Ground state of 4 logarithmic charges on the interval (−2, 3) beside 3 fixed charges

4 classical unit charges move on the interval (−2, 3), with the pair energy −ln|x − x′|. Each also has the energy U(x) = −3 ln|x + 2| − 5 ln|x| − 2 ln|x − 3|, from a charge 3 fixed at −2, a charge 5 fixed at 0 and a charge 2 fixed at 3. Find the lowest energy E₀, and how many charges lie on each side of 0.

Bounds, including the cost of any other n, are rounded outwards (lower ones down, upper ones up). Gaps come from the printed bounds.

With the order fixed, and the number n of charges left of 0, every term is convex, so the energy lies above its tangent plane and a stationary point is that sector's minimum. Following Stieltjes, let y = Π(x − x_i). The force on x_i from the other mobile charges is y″/(2y′), and must equal U′ = −3/(x + 2) − 5/x − 2/(x − 3). So (x³ − x² − 6x)y″ + (20x² − 20x − 60)y′ vanishes at all 4 zeros of y, and is a multiple of y. The leading power fixes the factor as 92x + λ, with λ still free.

Moving 92xy to the left leaves a tridiagonal eigenvalue problem for λ:
1 ↦ −92x
x ↦ −72x² − 20x − 60
x² ↦ −50x³ − 42x² − 132x
x³ ↦ −26x⁴ − 66x³ − 216x²
x⁴ ↦ −92x⁴ − 312x³
The leading minors of λ minus this matrix, by the three-term recursion, are
λ
λ² + 20λ − 5520
λ³ + 62λ² − 14184λ − 231840
λ⁴ + 128λ³ − 20892λ² − 1383984λ + 44314560
λ⁵ + 220λ⁴ − 17228λ³ − 3808992λ² + 32048640λ + 5957625600

The last has 5 real roots. Each gives a y with a different n, as isolating its zeros in interval arithmetic shows, so every sector is covered. Σx and E use the unrounded zeros.
λ | Σx | zeros | n | E, at least
−218.666 | −4.872 | −1.686, −1.401, −1.073, −0.711 | 4 | −5.6786
−127.192 | −1.354 | −1.626, −1.284, −0.88, 2.436 | 3 | −17.5310
−40.687 | 1.974 | −1.538, −1.101, 2.024, 2.589 | 2 | −24.7818
42.412 | 5.17 | −1.389, 1.652, 2.237, 2.67 | 1 | −27.694880
124.133 | 8.313 | 1.331, 1.897, 2.363, 2.722 | 0 | −26.2744
Each sector attains its E, so −27.694880 ≤ E₀ ≤ −27.694879, with n = 1. Any other n costs at least 1.4 more. For n = 1, y ≈ x⁴ − 5.170x³ + 4.969x² + 9.683x − 13.70.

Cluster bounds, for comparison. Averaging over all subsets of m charges, E is 12/(m(m − 1)) times the mean energy of a subset in the weaker field tU, with t = (m − 1)/3. The same equation gives a subset's minimum. The last column is the gap per pair, relative to the unit coupling.
m | t | best positions | minimum | factor | lower bound | gap
2 | 1/3 | −1.383, 2.432 | −4.97459 | 6 | −29.848 | 36%
3 | 2/3 | −1.387, 1.885, 2.603 | −14.30415 | 2 | −28.609 | 15%